Keeping one direction of a positive remainder for a Coulomb-plus-linear potential in three dimensions

(a) A particle in three dimensions has H = −∇² + V with V = 9r − 10/r (ħ²/2m = 1). E₀ is its lowest energy with angular momentum ℓ = 1. Compare V with a solvable potential, then improve that bound by the Cauchy–Schwarz inequality.
(b) As in (a), with ℓ = 2.

Bounds are rounded outwards (lower ones down, upper ones up). Percentages come from the rounded numbers as printed.

(a) Writing ψ = rYf(r), with Y a spherical harmonic, makes f a radial function in 5 dimensions, with ∇²f = f″ + 4f′/r and weight r⁴.

With the Coulomb potential V₀ = −12/r, H₀ has levels eₙ = −36/(n + 2)². It has φ = e^(−3r) at energy e₀ = −9 and a gap Δ = 5 above it. The remainder P = V − V₀ − 42/5 is nonnegative,
  r(V − V₀ − 42/5) = 9r² − 42r/5 + 2 = 9(r − 7/15)² + 1/25 ≥ 0
and dropping it gives E₀ ≥ −9 + 42/5 = −3/5.

Keep instead P ≥ |Pφ⟩⟨Pφ|/⟨P⟩ and H₀ ≥ e₀ + Δ(1 − |φ⟩⟨φ|). Their sum exceeds e₀ by at least the lower eigenvalue δ of a 2 × 2 matrix on the span of φ and Pφ, with trace Δ + ⟨P²⟩/⟨P⟩ and determinant Δ⟨P⟩. Averaging over the normalized φ², ⟨rⁿ⁺¹⟩/⟨rⁿ⟩ = (n + 5)/6, so ⟨1/r²⟩ = 3, ⟨1/r⟩ = 3/2, ⟨r⟩ = 5/6 and ⟨r²⟩ = 5/6. Then
  ⟨P⟩ = ⟨9r − 42/5 + 2/r⟩ = 15/2 − 42/5 + 3 = 21/10
  ⟨P²⟩ = ⟨81r² − 756r/5 + 2664/25 − 168/(5r) + 4/r²⟩ = 135/2 − 126 + 2664/25 − 252/5 + 12 = 483/50
  trace = 5 + (483/50)/(21/10) = 48/5 and determinant = 21/2
so E₀ ≥ −3/5 + δ = −3/5 + 24/5 − √((24/5)² − 21/2) = 21/5 − √1254/10 > 0.658. From above, φ itself gives E₀ ≤ −3/5 + 21/10 = 3/2 = 1.5.

Take f = (1 + 3r)φ with φ = e^(−9r/2), so that f′/φ = −27r/2 − 3/2. Averaging over the normalized φ², ⟨rⁿ⁺¹⟩/⟨rⁿ⟩ = (n + 5)/9, so ⟨1/r⟩ = 9/4, ⟨r⟩ = 5/9, ⟨r²⟩ = 10/27 and ⟨r³⟩ = 70/243. Then
  norm = ⟨9r² + 6r + 1⟩ = 10/3 + 10/3 + 1 = 23/3
  kinetic = ⟨729r²/4 + 81r/2 + 9/4⟩ = 135/2 + 45/2 + 9/4 = 369/4
  potential = ⟨81r³ + 54r² − 81r − 60 − 10/r⟩ = 70/3 + 20 − 45 − 60 − 45/2 = −505/6
and E₀ ≤ (369/4 − 505/6)/(23/3) = 97/92 < 1.055.

So 0.658 ≤ E₀ ≤ 1.055, a gap of 3.4% of the kinetic energy (11.7). Numerically (uncertified) E₀ ≈ 1.0396. On the same scale the lower bounds −0.600 and 0.658 miss it by 14% and 3.3%, and the upper bounds 1.500 and 1.055 by 3.9% and 0.13%. The projection recovers 77% of what dropping P lost.

(b) Writing ψ = r²Yf(r), with Y a spherical harmonic, makes f a radial function in 7 dimensions, with ∇²f = f″ + 6f′/r and weight r⁶.

With the Coulomb potential V₀ = −18/r, H₀ has levels eₙ = −81/(n + 3)². It has φ = e^(−3r) at energy e₀ = −9 and a gap Δ = 63/16 above it. The remainder P = V − V₀ − 135/8 is nonnegative,
  r(V − V₀ − 135/8) = 9r² − 135r/8 + 8 = 9(r − 15/16)² + 23/256 ≥ 0
and dropping it gives E₀ ≥ −9 + 135/8 = 63/8.

Averaging over the normalized φ², ⟨rⁿ⁺¹⟩/⟨rⁿ⟩ = (n + 7)/6, so ⟨1/r²⟩ = 6/5, ⟨1/r⟩ = 1, ⟨r⟩ = 7/6 and ⟨r²⟩ = 14/9. Then
  ⟨P⟩ = ⟨9r − 135/8 + 8/r⟩ = 21/2 − 135/8 + 8 = 13/8
  ⟨P²⟩ = ⟨81r² − 1215r/4 + 27441/64 − 270/r + 64/r²⟩ = 126 − 2835/8 + 27441/64 − 270 + 384/5 = 2301/320
  trace = 63/16 + (2301/320)/(13/8) = 669/80 and determinant = 819/128
so E₀ ≥ 63/8 + δ = 63/8 + 669/160 − √((669/160)² − 819/128) > 8.72. From above, φ itself gives E₀ ≤ 63/8 + 13/8 = 19/2 = 9.5.

Take f = φ = r e^(−4r), so that f′/φ = 1/r − 4. Averaging over the normalized φ², ⟨rⁿ⁺¹⟩/⟨rⁿ⟩ = (n + 9)/8, so ⟨1/r²⟩ = 8/7, ⟨1/r⟩ = 1 and ⟨r⟩ = 9/8. Then
  kinetic = ⟨16 − 8/r + 1/r²⟩ = 16 − 8 + 8/7 = 64/7
  potential = ⟨9r − 10/r⟩ = 81/8 − 10 = 1/8
and E₀ ≤ 64/7 + 1/8 = 519/56 < 9.27.

So 8.72 ≤ E₀ ≤ 9.27, a gap of 5.4% of the kinetic energy (10.1). Numerically (uncertified) E₀ ≈ 9.192. On the same scale the lower bounds 7.87 and 8.72 miss it by 13% and 4.7%, and the upper bounds 9.50 and 9.27 by 3.0% and 0.77%. The projection recovers 64% of what dropping P lost.